Bounds on the spin states of a dimer of e_g ions with five electrons

The cluster has four orbitals and five electrons, with model parameters in eV:
- ion A: orbitals z² and x²−y² at ε = 0, with z² raised by 1; U = 5, J = 0.8
- ion B: orbitals z² and x²−y² at ε = −1, with z² raised by 1; U = 5, J = 0.8
Each atom has Σ εᵢnᵢ + U Σ nᵢ↑nᵢ↓, plus Kanamori's (U − 5J/2)nᵢnⱼ − 2J Sᵢ·Sⱼ + J(c†ᵢ↑c†ᵢ↓cⱼ↓cⱼ↑ + h.c.) for each pair of its orbitals. The hopping −t Σσ (c†ᵢσ cⱼσ + h.c.) has t = 1.4 for A(z²)–B(z²); t = 0.7 for A(x²−y²)–B(x²−y²).

E(S) is this finite model's lowest energy with total spin S, measured from 12.6 eV, the rounded minimum without hopping. Which spin is lowest, and how much of the Hilbert space does a proof need?

Bounds are rounded outwards (lower ones down, upper ones up, after a tiny safety margin that can shift even round values). Unless stated otherwise, differences and percentages come from the printed numbers.

Write n(s) for an atom with n electrons and spin s. The atomic multiplets used below are
- A: 1(1/2) at 0; 2(1) at 3.6; 2(0) at 4.719, 5.2 and 7.281; 3(1/2) at 12 and 13; 4(0) at 24
- B: 1(1/2) at −1; 2(1) at 1.6; 2(0) at 2.719, 3.2 and 5.281; 3(1/2) at 9 and 10; 4(0) at 20

Sort the states of spin S into classes by the multiplet on each atom. If a state's parts have lengths xₖ, then ⟨H⟩ ≥ Σ fₖxₖ² − 2Σ τₖₗxₖxₗ, where fₖ is class k's atomic energy and τₖₗ, for l < k, is the norm of the hopping between two classes. So this comparison matrix's lowest eigenvalue bounds E(S) from below. H also conserves the parity of the electron count in each of {A(z²), B(z²)} and {A(x²−y²), B(x²−y²)}, so each parity sector can have its own matrix, and E(S) is at least the least of their bounds. Numerically a lowest state lies in (even, odd) for S = 1/2 and 3/2. There the matrix has 10 classes for S = 1/2 and two classes for S = 3/2.

class | A B | f | τ to earlier rows, S = 1/2 | τ to earlier rows, S = 3/2 | x² at the bound, S = 1/2 | true weight
1 | 2(1) 3(1/2) | 0 | – | – | 0.503 | 0.550
2 | 3(1/2) 2(1) | 1 | 0.350 to 1 | 0.700 to 1 | 0.160 | 0.156
3 | 2(0) 3(1/2) | 1.6 | 0.606 to 2 | no such state | 0.065 | 0.048
4 | 2(0) 3(1/2) | 2.119 | 1.62 to 2 | no such state | 0.073 | 0.064
5 | 3(1/2) 2(0) | 2.6 | 0.606 to 1, 0.350 to 3, 0.934 to 4 | no such state | 0.045 | 0.031
6 | 3(1/2) 2(0) | 3.119 | 1.62 to 1, 0.934 to 3, 0.0767 to 4 | no such state | 0.099 | 0.099
7 | 2(0) 3(1/2) | 4.681 | 0.568 to 2, 0.328 to 5, 0.219 to 6 | no such state | 0.005 | 0.003
8 | 3(1/2) 2(0) | 5.681 | 0.568 to 1, 0.328 to 3, 0.219 to 4, 0.623 to 7 | no such state | 0.007 | 0.006
9 | 1(1/2) 4(0) | 7.4 | 1.71 to 1, 0.990 to 3, 0.661 to 4, 0.232 to 7 | no such state | 0.034 | 0.035
10 | 4(0) 1(1/2) | 10.4 | 1.71 to 2, 0.990 to 5, 0.661 to 6, 0.232 to 8 | no such state | 0.009 | 0.008

With their entries unrounded, the matrices' lowest eigenvalues are at least −1.609 and −0.361. Next, keep all states below a cut in f. Alone they give an upper bound. Keeping their coupling to the rest, whose own block is replaced by floors from its comparison matrix, gives a lower bound. For S = 1/2 the cuts keep 1, 10, 16 and 18 of 20 states. The last row is a verified diagonalization, and the others took 0.07 s in all.

method | E(1/2) | E(3/2)
classes by charge alone | ≥ −2.325 | ≥ −0.987
classes by multiplet | ≥ −1.609 | ≥ −0.361
classes by multiplet and parity | ≥ −1.609 | ≥ −0.361
cut at 1 eV | [−1.609, 0.001] | [−0.361, 0.001]
cut at 3 eV | [−1.520, −0.612] | [−0.361, −0.360]
cut at 6 eV | [−1.507, −1.082] | [−0.361, −0.360]
cut at 10 eV | [−1.507, −1.419] | [−0.361, −0.360]
all states | [−1.5064, −1.5063] | [−0.3603, −0.3602]

For S = 1/2 the multiplet bound in the sector shown misses the last row's upper end by 0.1027 eV, or 6.8% of |E(1/2)|, which measures the gain from hopping. Making the true state's couplings between classes all negative accounts for 100% of the unrounded slack; that part is interference around loops of classes. The ground state is a doublet, and the quartet is 1146.0 to 1146.2 meV higher. Given its upper bound, the rows down to classes by charge alone already exclude the other spin shown.

With every hopping scaled, the bound by multiplet and parity and a numerical eigenvector give these brackets.

factor | E(1/2) | E(3/2) | width/|E(1/2)|
0.25 | [−0.0994, −0.0982] | [−0.02975, −0.02974] | 1.2%
0.5 | [−0.414, −0.398] | [−0.11033, −0.11032] | 4.0%
1.5 | [−3.146, −2.940] | [−0.66298, −0.66297] | 7.0%
2 | [−4.804, −4.497] | [−1.34430, −1.34429] | 6.8%